A particle in a wavy disc with the harmonics 1 and 4

A hard wall follows (ρ cos t, ρ sin t), with ρ = 1 + 0.2 cos t − 0.05 cos 4t. Bound the lowest eigenvalue λ of the continuum −∇² inside.

Bounds, including those on the sums u and v, are rounded outwards (lower ones down, upper ones up). Percentages come from the printed bounds.

The area is 1.02125π, so Faber–Krahn gives λ ≥ 5.662. In polar coordinates, these two sums solve −∇²ψ = k²ψ exactly, for k = 2.35 and 2.43:

u = J₀(2.35r) + 0.46 J₁(2.35r) cos θ + 0.03 J₂(2.35r) cos 2θ + 0.05 J₃(2.35r) cos 3θ − 0.84 J₄(2.35r) cos 4θ
v = J₀(2.43r) + 0.53 J₁(2.43r) cos θ + 0.03 J₂(2.43r) cos 2θ + 0.11 J₃(2.43r) cos 3θ − 0.78 J₄(2.43r) cos 4θ

Along the part of the wall that symmetry doesn't repeat, with each term rounded to three decimals and left out if that gives zero:

t | r | u on the wall | v on the wall
0° | 1.150 | −0.144 + 0.203 + 0.014 + 0.013 − 0.080 = 0.006 | −0.183 + 0.218 + 0.014 + 0.030 − 0.083 = −0.004
15° | 1.168 | −0.162 + 0.190 + 0.012 + 0.009 − 0.042 = 0.007 | −0.201 + 0.203 + 0.012 + 0.022 − 0.043 = −0.007
30° | 1.198 | −0.191 + 0.161 + 0.007 + 0.046 = 0.023 | −0.229 + 0.170 + 0.007 + 0.047 = −0.005
45° | 1.191 | −0.185 + 0.133 − 0.010 + 0.090 = 0.028 | −0.222 + 0.141 − 0.023 + 0.092 = −0.012
60° | 1.125 | −0.117 + 0.105 − 0.007 − 0.012 + 0.037 = 0.006 | −0.157 + 0.114 − 0.007 − 0.029 + 0.039 = −0.040
75° | 1.027 | −0.004 + 0.062 − 0.011 − 0.007 − 0.028 = 0.012 | −0.046 + 0.068 − 0.012 − 0.017 − 0.029 = −0.036
90° | 0.950 | 0.092 − 0.012 − 0.042 = 0.038 | 0.051 − 0.012 − 0.044 = −0.005
105° | 0.923 | 0.127 − 0.067 − 0.010 + 0.006 − 0.019 = 0.037 | 0.086 − 0.075 − 0.010 + 0.013 − 0.020 = −0.006
120° | 0.925 | 0.125 − 0.129 − 0.006 + 0.008 + 0.019 = 0.017 | 0.084 − 0.145 − 0.006 + 0.019 + 0.020 = −0.028
135° | 0.909 | 0.147 − 0.184 + 0.005 + 0.036 = 0.004 | 0.106 − 0.208 + 0.013 + 0.038 = −0.051
150° | 0.852 | 0.223 − 0.230 + 0.005 + 0.014 = 0.012 | 0.184 − 0.262 + 0.006 + 0.015 = −0.057
165° | 0.782 | 0.318 − 0.259 + 0.008 − 0.004 − 0.011 = 0.052 | 0.282 − 0.298 + 0.009 − 0.009 − 0.011 = −0.027
180° | 0.750 | 0.362 − 0.267 + 0.009 − 0.005 − 0.018 = 0.081 | 0.327 − 0.308 + 0.009 − 0.011 − 0.019 = −0.002

A fine grid with a bound on the second derivative proves u ≥ 0.0029 and v ≤ −0.0011 on the whole wall. As v(0) = 1, a nodal domain of v lies inside, so λ ≤ 2.43² = 5.9049. If u were negative somewhere inside, that nodal domain would have the level 2.35², and so by Faber–Krahn an area of at least 1.047π. The area 1.02125π is too small. So u is positive, and by Barta λ ≥ 2.35² = 5.5225, which falls short of the first bound. Linear programs for the coefficients, which must leave a margin for the gaps in the grid, give:

highest order | lower | upper | gap/upper | time
0 | 4.0 | 10.3 | 61% | 0.2 s
1 | 5.15 | 6.41 | 20% | 0.4 s
2 | 5.15 | 6.27 | 18% | 0.4 s
4 | 5.55 | 5.89 | 5.8% | 0.5 s
7 | 5.687 | 5.760 | 1.3% | 0.7 s
11 | 5.716 | 5.732 | 0.28% | 1.0 s
17 | 5.7211 | 5.7265 | 0.094% | 1.3 s

The best lower bound, 5.7211, beats Faber–Krahn by 1.0%.